Bounds on the magnetization curve of the spin-3/2 Heisenberg antiferromagnet on the diamond lattice

Spins 3/2 sit on the infinite diamond lattice. Its 3D cell has two sites (A1, A2), and A2(1,0,0) is A2 shifted by (1,0,0) cells. Each cell's four bonds are equivalent, with J = 1: A1–A2, A1–A2(1,0,0), A1–A2(0,1,0), A1–A2(0,0,−1).
H = Σ J Sᵢ·Sⱼ − h Σ Sᶻᵢ counts each bond once, with ħ = 1. Bound the ground-state energy per site e at every h ≥ 0, and the field h* at which all spins become polarized.

Decimal bounds and ranges are rounded outwards (lower ends down, upper ends up). Gaps come from the rounded bounds.

Let c be the mean of ⟨S·S⟩ over the bonds, and m that of ⟨Sᶻ⟩. Then e = 2c − hm. A piece with total spin T has Tᶻ ≤ T, so any rising line under its levels, plotted against T, is an operator inequality in Tᶻ. Averaged over the piece's symmetry copies, it holds for these means in any state. S₁, S₂, … are a piece's spins as listed, and a sum of spins shares its letter with its quantum number.

The bond A1–A2 has levels −15/4, −11/4, −3/4, 9/4 at T = 0, 1, 2, 3, so c ≥ max[−15/4, 2m − 15/4, 4m − 19/4, 6m − 27/4].
(a) On the four-arm star {A1, A2, A2(1,0,0), A2(0,1,0), A2(0,0,−1)}, K = S₂+S₃+S₄+S₅ and T = S₁+K give S₁·K = (1/2)T(T+1) − (1/2)K(K+1) − 15/8. Its lowest level for each T is −9/2, −6, −15/2, −9, −21/2, −5, 3/2, 9 at T = 1/2, 3/2, 5/2, 7/2, 9/2, 11/2, 13/2, 15/2, and Tᶻ averages to 5m. So
  4c ≥ max[−21/2, (55/2)m − 141/4, (65/2)m − 163/4, (75/2)m − 189/4].

Minimizing e under these, with c ≤ 9/4 and |m| ≤ 3/2, gives a broken line:
h | optimal c | optimal m | e ≥
0 to 8 | −21/8 | 17/32 | −21/4 − (17/32)h
8 to 12 | −3/4 | 1 | −3/2 − h
above 12 | 9/4 | 3/2 | 9/2 − (3/2)h
As e is concave in h, and its slope is at least −3/2, only the corners need proof, each by a positive combination of the inequalities:
  h = 0: e = 2c ≥ −21/4
  h = 8: e = 2(c − 4m) ≥ −19/2
  h = 12: e = 2(c − 6m) ≥ −27/2

Trial states give upper bounds. In the cone state the spins have azimuth 0° at A1, 180° at A2 in every cell, and one polar angle θ. So e ≤ −(9/2) sin²θ + (9/2) cos²θ − (3/2)h cos θ, which is least at cos θ = (1/12)h, up to 1.
State 1 has A1 down and the rest up: c = −9/4 and m = 0, so e ≤ −9/2.
State 2 has all spins up: c = 9/4 and m = 3/2, so e ≤ 9/2 − (3/2)h.

The pieces are added one at a time below. Gaps are relative to 4.500, the size of the trial energy at h = 0. The last column is what the inequalities allow once e is at most the trial energy, before that is rounded.
h | e ≥ from bonds | with (a) | e ≤ | gap | m over its saturated value
0 | −7.500 | −5.250 | −4.500 (state 1) | 17% | ≤ 0.42
2 | −7.500 | −6.313 | −4.750 (cone) | 35% | ≤ 0.53
4 | −7.500 | −7.375 | −5.500 (cone) | 42% | 0.04 to 0.67
6 | −8.500 | −8.438 | −6.750 (cone) | 38% | 0.16 to 0.75
8 | −9.500 | −9.500 | −8.500 (cone) | 22% | 0.27 to 0.84
10 | −11.500 | −11.500 | −10.750 (cone) | 17% | 0.41 to 0.92

Above h = 12 the lower bound equals the polarized state's energy, so h* ≤ 12. The cone is lower than that state up to h = 12. So h* = 12 exactly.